Two unequal rooms joined by two doors

The hard box 0 < x < 7, 0 < y < 9 has a thin hard wall at x = 4, open for 0 < y < 3 and 6 < y < 8. Bound the lowest levels of the continuum −∇².

Bounds, including those on the lowest level's shift, are rounded outwards (lower ones down, upper ones up). Gaps, percentages and the shift come from the printed numbers.

Without the wall, the first levels are 130π²/3969 = 0.3233 and 277π²/3969 = 0.6888. With the doors shut, the first is 97π²/1296 = 0.738697. At energy E, the mode sin qy with q = mπ/9 has κ = √(q² − E), and with unit value at the wall and zero at both ends, its slope drops there by D = κ(coth 4κ + coth 3κ).

Weinstein's method lowers the levels by relaxing ψ = 0 on the wall to the single condition ∫gψ dy = 0. Take g = 12 on (3, 3.25), 4 on (3.25, 5.75), 8 on (5.75, 6), 5 on (8, 8.25) and 1 on (8.25, 9), so that G = ∫g sin qy dy = [12 cos(3q) − 8 cos(13q/4) + 4 cos(23q/4) − 8 cos(6q) + 5 cos(8q) − 4 cos(33q/4) − cos(9q)]/q. At E = 0.657:

m | κ | D | G | G²/D ≤
1 | 0.731542i | −3.8696 | 14.5927 | −55.03
2 | 0.41184i | 0.1119 | −0.090 | 0.08
3 | 0.6630 | 1.358 | −6.761 | 33.67
4 | 1.137 | 2.277 | −2.462 | 2.67
5 | 1.546 | 3.092 | 1.761 | 1.01
6 | 1.931 | 3.862 | −1.415 | 0.52
7 | 2.305 | 4.610 | 6.074 | 8.01
8 | 2.6723 | 5.345 | −0.695 | 0.10
9 | 3.035 | 6.070 | −2.656 | 1.17
10 | 3.395 | 6.790 | −1.605 | 0.38

The later terms add at most 7.32, for a total of at most −0.1. A negative total means that the constraint removes the one level below E, so λ₁ ≥ 0.657. From above, let ψ solve −∇²ψ = Eψ in each room. Across the doors it is piecewise linear, with 0 at the ends and 6 at 1.5, 5 at 2.5, 4 at 6.5, 4 at 7 and 3 at 7.5. Its transform is F = [5 sin(3q/2) + 9 sin(5q/2) − 10 sin(3q) − 8 sin(6q) + 8 sin(13q/2) + 2 sin(7q) + 4 sin(15q/2) − 6 sin(8q)]/q². At E = 0.671:

m | κ | D | F | F²D ≤
1 | 0.74105i | −4.700 | 9.5838 | −431.6
2 | 0.4285i | 0.06389 | 4.116 | 1.1
3 | 0.6524 | 1.3385 | 12.7992 | 219.3
4 | 1.1307 | 2.264 | 3.837 | 33.4
5 | 1.5412 | 3.083 | −0.814 | 2.1
6 | 1.9276 | 3.855 | 1.382 | 7.4
7 | 2.302 | 4.604 | −4.835 | 107.7
8 | 2.6697 | 5.339 | 0.177 | 0.2
9 | 3.033 | 6.066 | 0.811 | 4.0
10 | 3.393 | 6.786 | −0.150 | 0.2

The later terms add at most 52.9, for a total of at most −3.3. This has the sign of ∫|∇ψ|² − Eψ², so λ₁ ≤ 0.671. With several functions of each kind the sums become matrices, whose negative eigenvalues count the levels. The first row below starts afresh, with a constant g on each piece of wall and a single hat function in each door, and later rows subdivide these, most finely near the wall's tips.

functions g, ψ | λ₁ | λ₂ | λ₃ | λ₄ | λ₁'s gap/shift | time
2, 2 | 0.639 to 0.688 | 0.721 to 0.950 | 1.033 to 1.104 | 1.298 to 1.377 | 64% | 0.2 s
9, 8 | 0.6578 to 0.6662 | 0.891 to 0.910 | 1.063 to 1.076 | 1.348 to 1.358 | 11% | 0.2 s
18, 16 | 0.6605 to 0.6627 | 0.8979 to 0.9024 | 1.067 to 1.071 | 1.351 to 1.354 | 2.9% | 0.3 s
37, 34 | 0.66143 to 0.66162 | 0.8997 to 0.9002 | 1.068 to 1.070 | 1.352 to 1.353 | 0.25% | 0.5 s

The shift of λ₁ from the shut room is 0.07707 to 0.07727, and the table divides by the first. That is 19% of what removing the wall would give, with 56% of it open.